Counting the levels of a sum of two powers

In the continuum in three dimensions, H = −∇² + V(r) (ħ = 1, mass ½), with V(r) = √r − 1/√r. For E = 3.2, 2.8 and 2.2, limit the number N(ℓ) of levels below E with angular momentum ℓ, and the total Σ(2ℓ + 1)N(ℓ).

Limits and their constants are rounded outwards to the digits shown (lower ones down, upper ones up), before being turned into whole counts. The tables' limits and the percentages come from the printed numbers.

In t = ln r, N(ℓ) counts the levels of −d²/dt² − q below −λ², where λ = ℓ + ½ and q = r²(E − V). At E = 3.2, q = r^(3/2) + 3.2r² − r^(5/2), which peaks at r ≈ 7.7 and vanishes at 12.2. As q ≤ 46.58 ≤ 7.5², only ℓ ≤ 6 can count (Hardy). Each nodal interval needs its own share of ∫q₊^p dt, where q₊ = max(q, 0) (Bargmann for p = 1, otherwise Glaser–Martin–Grosse–Thirring):
∫q₊ dt ≈ 58.604, times 1/2, gives N ≤ 29.31/λ
∫q₊² dt ≈ 1843.9, times 3/16, gives N ≤ 345.8/λ³
∫q₊⁴ dt ≈ 2763000, times 945/8192, gives N ≤ 318800/λ⁷
∫√q₊ dt ≈ 13.242, times 2/π, gives N ≤ 8.44, as V is monotonic (Calogero–Cohn)
Solvable wells in t, with y ∝ r^b, give both limits. Morse's c + A(2y − y²) has ⌈(√A − √(λ² − c))/|b| − ½⌉ levels. A negative count means none. Interval arithmetic proves:
(a) Aimed at ℓ = 0, y = (r/7.7)^(3/2) allows q ≥ −1.76 + 47(2y − y²), so N ≥ ⌈4.070 − 2√(λ² + 1.76)/3⌉.
(b) Aimed at ℓ = 0, y = (r/7.7)^(5/4) allows q ≤ 47(2y − y²), so N ≤ ⌈4.985 − 4λ/5⌉.
The table has the three integral limits that depend on λ, which are to be rounded down, and the lettered ones, which are to be rounded up. Then come the range that all the limits prove, Calogero and Cohn's included, and the true N from a validated node count.
ℓ | p=1 | p=2 | p=4 | (a) | (b) | proved | N
0 | 58.7 | 2770 | 40900000 | 3.12 | 4.59 | 4–5 | 4
1 | 19.6 | 103 | 18700 | 2.73 | 3.79 | 3–4 | 3
2 | 11.8 | 22.2 | 523 | 2.18 | 2.99 | 3 | 3
3 | 8.38 | 8.07 | 49.6 | 1.57 | 2.19 | 2–3 | 2
4 | 6.52 | 3.80 | 8.54 | 0.94 | 1.39 | 1–2 | 1
5 | 5.33 | 2.08 | 2.10 | 0.29 | 0.59 | 1 | 1
6 | 4.51 | 1.26 | 0.66 | −0.36 | −0.21 | 0 | 0
The total, 62, is bracketed by 4 + 9 + 15 + 14 + 9 + 11 = 62 and 5 + 12 + 15 + 21 + 18 + 11 = 82. For ℓ ≤ 6, Bargmann alone allows 387, and all the integrals 177. Numerically, as λ rises from ½, N drops at λ ≈ 1.22, 2.88, 4.48 and 6.05. These have Σλ ≈ 14.63 and Σλ³ ≈ 337.1, which are 50% and 97% of their Lieb–Thirring limits, 29.31 and 345.8.

At E = 2.8, q = r^(3/2) + 2.8r² − r^(5/2), which peaks at r ≈ 6.2 and vanishes at 9.74. As q ≤ 27.36 ≤ 5.5², only ℓ ≤ 4 can count. The integrals are about 34.651, 640.01, 330840 and 10.230, so N ≤ 17.33/λ, 120.1/λ³, 38170/λ⁷ and 6.52.
(a) Aimed at ℓ = 3, y = (r/6.2)^(3/2) allows q ≥ −1.95 + 29(2y − y²), so N ≥ ⌈3.090 − 2√(λ² + 1.95)/3⌉.
(b) Aimed at ℓ = 0, y = (r/5.8)^(3/2) allows q ≥ −0.54 + 24(2y − y²), so N ≥ ⌈2.765 − 2√(λ² + 0.54)/3⌉.
(c) Aimed at ℓ = 0, y = (r/6.2)^(5/4) allows q ≤ 28(2y − y²), so N ≤ ⌈3.734 − 4λ/5⌉.
ℓ | p=1 | p=2 | p=4 | (a) | (b) | (c) | proved | N
0 | 34.7 | 961 | 4890000 | 2.10 | 2.17 | 3.34 | 3–4 | 3
1 | 11.6 | 35.6 | 2240 | 1.72 | 1.65 | 2.54 | 2–3 | 2
2 | 6.94 | 7.69 | 62.6 | 1.18 | 1.02 | 1.74 | 2 | 2
3 | 4.96 | 2.81 | 5.94 | 0.57 | 0.38 | 0.94 | 1 | 1
4 | 3.86 | 1.32 | 1.03 | −0.06 | −0.28 | 0.14 | 0–1 | 0
The total, 26, is bracketed by 3 + 6 + 10 + 7 = 26 and 4 + 9 + 10 + 7 + 9 = 39.

At E = 2.2, q = r^(3/2) + 2.2r² − r^(5/2), which peaks at r ≈ 4.2 and vanishes at 6.69. As q ≤ 11.27 ≤ 3.5², only ℓ ≤ 2 can count. The integrals are about 14.463, 109.85, 9621.2 and 6.6697, so N ≤ 7.232/λ, 20.60/λ³, 1110/λ⁷ and 4.25.
(a) Aimed at ℓ = 0, y = (r/4.2)^(3/2) allows q ≥ −0.21 + 11(2y − y²), so N ≥ ⌈1.711 − 2√(λ² + 0.21)/3⌉.
(b) Aimed at ℓ = 2, y = (r/4.2)^(5/4) allows q ≤ 0.27 + 11(2y − y²), so N ≤ ⌈2.154 − 4√(λ² − 0.27)/5⌉ for λ² > 0.27.
(c) Aimed at ℓ = 0, y = (r/4)^(5/4) allows q ≤ 12(2y − y²), so N ≤ ⌈2.272 − 4λ/5⌉.
ℓ | p=1 | p=2 | p=4 | (a) | (b) | (c) | proved | N
0 | 14.5 | 165 | 143000 | 1.25 | none | 1.88 | 2 | 2
1 | 4.83 | 6.11 | 64.97 | 0.66 | 1.03 | 1.08 | 1–2 | 1
2 | 2.90 | 1.32 | 1.82 | 0.01 | 0.20 | 0.28 | 1 | 1
The total, 10, is bracketed by 2 + 3 + 5 = 10 and 2 + 6 + 5 = 13.